Low levels of a potential that changes its power, bounded by tangent power laws

In the continuum in three dimensions, H = −∇² + V(r) (ħ = 1, mass ½), with V(r) = 4r arctan(r). A level (n,ℓ) has n radial nodes and angular momentum ℓ. Bound (0,0), (0,1), (1,0), (0,2), (1,1), (0,3), (2,0), (1,2) and (0,4), with errors relative to each level's kinetic energy.

Bounds are rounded outwards (lower ones down, upper ones up). Errors and gaps come from the printed numbers.

Here V′ = 4 arctan(r) + 4r/(1 + r²) is positive, and V″ = 8/(1 + r²)². If V is a convex function of h(r), each tangent c + a h lies below V and bounds every level from below, by min–max. Concavity gives upper bounds. Any contact radius t is valid. The tables round the best t, and give the tangent's a and c, the level in the potential a h, and the bound that results. Errors are measured from the middle of the node count's intervals, in the last table.

For h = −1/r, rV″ + 2V′ = 8 arctan(r) + 8r(2 + r²)/(1 + r²)² is positive, so V is convex in h. Then a = 4t²(arctan(t) + t/(1 + t²)) and c = 8t arctan(t) + 4t²/(1 + t²). The Coulomb levels give E ≥ c − 0.25a²/N², with N = n + ℓ + 1. This is best where t³V′ = 4t³(arctan(t) + t/(1 + t²)) equals 2N².
level | N | t | a | c | level of a h | lower | error
(0,0) | 1 | 0.76 | 2.6145 | 5.416 | −1.709 | 3.70 | 64%
(0,1) | 2 | 1.14 | 6.999 | 10.019 | −3.062 | 6.95 | 35%
(1,0) | 2 | 1.14 | 6.999 | 10.019 | −3.062 | 6.95 | 85%
(0,2) | 3 | 1.46 | 12.248 | 14.055 | −4.167 | 9.88 | 24%
(1,1) | 3 | 1.46 | 12.248 | 14.055 | −4.167 | 9.88 | 62%
(0,3) | 4 | 1.75 | 18.16 | 17.738 | −5.153 | 12.58 | 18%
(2,0) | 3 | 1.46 | 12.248 | 14.055 | −4.167 | 9.88 | 90%
(1,2) | 4 | 1.75 | 18.16 | 17.738 | −5.153 | 12.58 | 49%
(0,4) | 5 | 2 | 24.114 | 20.914 | −5.815 | 15.09 | 15%

For h = r², rV″ − V′ = −4 arctan(r) − 4r(1 + r)(r − 1)/(1 + r²)² is negative, so V is concave in h. Then a = 2 arctan(t)/t + 2/(1 + t²) and c = 2t(arctan(t) − t/(1 + t²)). The oscillator gives E ≤ c + M√a, with M = 4n + 2ℓ + 3. This is best where t³V′ = 4t³(arctan(t) + t/(1 + t²)) equals 0.5M².
level | M | t | a | c | level of a h | upper | error
(0,0) | 3 | 0.96 | 2.6345 | 0.510 | 4.869 | 5.38 | 9.5%
(0,1) | 5 | 1.31 | 2.139 | 1.144 | 7.313 | 8.46 | 7.6%
(1,0) | 7 | 1.61 | 1.8176 | 1.825 | 9.437 | 11.27 | 14%
(0,2) | 7 | 1.61 | 1.8176 | 1.825 | 9.437 | 11.27 | 6.3%
(1,1) | 9 | 1.89 | 1.5847 | 2.535 | 11.330 | 13.87 | 13%
(0,3) | 9 | 1.89 | 1.5847 | 2.535 | 11.330 | 13.87 | 5.2%
(2,0) | 11 | 2.2 | 1.3826 | 3.377 | 12.934 | 16.32 | 16%
(1,2) | 11 | 2.2 | 1.3826 | 3.377 | 12.934 | 16.32 | 12%
(0,4) | 11 | 2.2 | 1.3826 | 3.377 | 12.934 | 16.32 | 4.5%

For h = r, V″ = 8/(1 + r²)² is positive, so V is convex in h. Then a = 4 arctan(t) + 4t/(1 + t²) and c = −4t²/(1 + t²). By scaling, E ≥ c + ε a^(2/3), where ε is a node-count bound for −∇² + r.
level | ε | t | a | c | level of a h | lower | error
(0,0) | 2.3381 | 0.91 | 4.944 | −1.812 | 6.786 | 4.97 | 8.4%
(0,1) | 3.3612 | 1.27 | 5.5593 | −2.469 | 10.548 | 8.07 | 3.5%
(1,0) | 4.0879 | 1.52 | 5.7922 | −2.792 | 13.184 | 10.39 | 6.4%
(0,2) | 4.2481 | 1.57 | 5.82708 | −2.8456 | 13.7561 | 10.910 | 1.6%
(1,1) | 4.8844 | 1.8 | 5.9529 | −3.057 | 16.043 | 12.98 | 3.8%
(0,3) | 5.0509 | 1.86 | 5.97830 | −3.1031 | 16.6375 | 13.534 | 0.89%
(2,0) | 5.5205 | 2 | 6.0286 | −3.200 | 18.286 | 15.08 | 4.7%
(1,2) | 5.6297 | 2.1 | 6.0582 | −3.261 | 18.709 | 15.44 | 2.4%
(0,4) | 5.7944 | 2.1 | 6.05819 | −3.2606 | 19.2562 | 15.995 | 0.55%

A validated node count gives the true levels. They are shown with the gap between the best bounds above, the uncertified kinetic energy and mean radius, and the local power 1 + rV″/V′ there:
level | E between | envelope gap | ⟨T⟩ | ⟨r⟩ | power
(0,0) | 5.162 and 5.163 | 18% | 2.29 | 0.911 | 1.44
(0,1) | 8.194 and 8.195 | 11% | 3.51 | 1.27 | 1.27
(1,0) | 10.671 and 10.672 | 20% | 4.38 | 1.52 | 1.19
(0,2) | 10.9838 and 10.9839 | 7.9% | 4.57 | 1.58 | 1.18
(1,1) | 13.183 and 13.184 | 17% | 5.32 | 1.80 | 1.13
(0,3) | 13.5834 and 13.5835 | 6.1% | 5.53 | 1.86 | 1.13
(2,0) | 15.364 and 15.365 | 20% | 6.07 | 2.03 | 1.10
(1,2) | 15.586 and 15.587 | 14% | 6.19 | 2.07 | 1.10
(0,4) | 16.0299 and 16.0300 | 5.1% | 6.41 | 2.12 | 1.09

Of the eight steps between these levels in order of energy, the envelopes prove (0,0) < (0,1), (0,1) < (1,0), (0,2) < (1,1) and (0,3) < (2,0). Convexity in −1/r itself (Baumgartner–Grosse–Martin) puts (1,0) above (0,1), (1,1) above (0,2), (2,0) above (1,1) and (1,2) above (0,3), in fact by 2.5, 2.2, 2.2 and 2.0. Concavity in r² puts (1,0) below (0,2), (1,1) below (0,3), (2,0) below (1,2) and (1,2) below (0,4), in fact by 0.31, 0.40, 0.22 and 0.44.